Is there a gap in a qubit chain with the moves 010 ↔ 011 and 101 ↔ 110?

Each site of an infinite chain has the states |0⟩, |1⟩, and H = Σhᵢ, where hᵢ acts on 3 consecutive sites as P₁ + P₂ + P₃, with orthogonal projectors on
P₁: 2|010⟩ − |011⟩
P₂: |101⟩ − |110⟩
P₃: the span of |001⟩, |100⟩
Bound Δ, the infimum of the positive spectrum over all finite defects and domain walls between zero-energy states.

All bounds are rounded outwards (lower ones down, upper ones up). The percentage width comes from the printed bounds, as does the percentage after “at least”, which is rounded down.

Up to period 3, the repeating patterns on which no term acts are 0 and 1.

Upper bounds. H maps a finite defect in such patterns only to other shapes and positions of it, and any positive level among these is at least Δ (z is the Bloch phase per step, tried at ±1). A search of hundreds of defects for low levels gave this example:
- …111 011110110 111… reaches more than 1000 shapes. Keeping 3, 10, 40, 200, 1000 of them, always adding the narrowest neighbour (widths up to 9, 9, 9, 9, 11), and minimizing ⟨H²⟩/⟨H⟩, which ignores zero modes, gives Δ ≤ 3.21, 0.231, 0.121, 0.101, 0.0955, the last at z = 1.

On 4 sites, h₁+h₂ splits the strings on which it acts into connected classes:
0001 (and 1 more with this spectrum): 1
0010 0011: [[9,−2], [−2,6]]/5, eigenvalues 1, 2
0100 0101 0110 0111: [[18,0,−4,0], [0,13,−5,−4], [−4,−5,7,0], [0,−4,0,2]]/10, characteristic polynomial 50x⁴ − 200x³ + 235x² − 70x + 1, eigenvalues 0.0150, 0.426, 1.57, 1.98
1001: 2
1010 1011 1100 1101 1110: [[13,−4,−5,0,0], [−4,7,0,−5,0], [−5,0,15,0,0], [0,−5,0,10,−5], [0,0,0,−5,5]]/10, characteristic polynomial (x − 1)(40x⁴ − 160x³ + 190x² − 60x + 1), eigenvalues 0.0176, 0.466, 1, 1.53, …

On 5 sites, h₁+h₂+h₃ has these classes:
00001 (and 1 more with this spectrum): 1
00010 00011: [[9,−2], [−2,6]]/5, eigenvalues 1, 2
00100 00101 00110 00111: [[28,0,−4,0], [0,23,−5,−4], [−4,−5,17,0], [0,−4,0,12]]/10, characteristic polynomial 50x⁴ − 400x³ + 1135x² − 1340x + 556, eigenvalues 1.02, 1.43, 2.57, 2.98
01000 01001 01010 01011 01100 01101 01110 01111: [[18,0,0,0,−4,0,0,0], [0,28,0,0,0,−4,0,0], [0,0,21,−4,−5,0,−4,0], [0,0,−4,15,0,−5,0,−4], [−4,0,−5,0,17,0,0,0], [0,−4,0,−5,0,12,−5,0], [0,0,−4,0,0,−5,7,0], [0,0,0,−4,0,0,0,2]]/10, eigenvalues 0.0246, 0.268, 1.15, 1.18, …
10001: 2
10010 10011: [[14,−2], [−2,11]]/5, eigenvalues 2, 3
the 11 strings connected to 10100: eigenvalues 0.0290, 0.293, 0.687, 0.951, …

Lower bounds. Let εₘ be the least nonzero level of m consecutive terms with open ends. Terms more than 2 apart commute, so their products are ≥ 0, and ‖h‖ ≤ 1. Squaring the block and adding its translates, as Knabe did, then gives Δ ≥ (mεₘ − 2²)/(m − 2), which no length below makes positive. More flexibly, a semidefinite program makes Σᵢⱼhᵢhⱼ/(m − |i − j|) − γΣhᵢ/m + Y⊗1 − 1⊗Y ≥ 0 on the block, where Y acts on the excited states of m − 1 terms, within each class of strings that they connect. Over all translates Y cancels and only distant products are missing, so H² ≥ γH and Δ ≥ γ.
m | largest matrix | εₘ ≥ | in the class of | unknowns in Y | γ | seconds
3 | 11 | 0.0246 | 01000 | 31 | fails (≈ −0.018) | 0.04
4 | 23 | 0.0309 | 010000 | 121 | 0.0570 | 0.08
5 | 47 | 0.0361 | 0100000 | 477 | 0.0707 | 0.3
6 | 95 | 0.0400 | 01000000 | 1893 | 0.0784 | 3
7 | 191 | 0.0429 | 010000000 | 7541 | 0.0832 | 73
8 | 383 | 0.0449 | 0100000000 | – | not run | 0.1

What mattered at m = 6. Each version of that inequality is limited by a worst block state (uncertified), whose products at distance 0, 1, … add up to about the best γ, in units of its energy. With Y = 0 it has 30, 28, 20, 11, 7, 4% of its energy on successive terms, whereas Y forces equal shares.
version | % of its energy in the leading parts of h | products by distance | γ
Y = 0 | P₁: 52, P₂: 36, P₃: 12 | 1.000, −0.791, −0.488, 0.051, 0.006, 0.005 | none
no products beyond distance 2 | P₁: 52, P₂: 39, P₃: 9 | 1.0000, −0.7093, −0.2866 | 0.00402
full | P₁: 54, P₂: 37, P₃: 9 | 1.0000, −0.7039, −0.2829, 0.0516, 0.0088, 0.0048 | 0.0784

So 0.0832 ≤ Δ ≤ 0.0955, a width of 13% of the upper bound. The level ε₈ ≤ 0.0450, with 28, 26, 19, 10, 7, 5, 3, 2% of its energy on successive terms, lies at least 45% below Δ: the ends put it inside the bulk gap.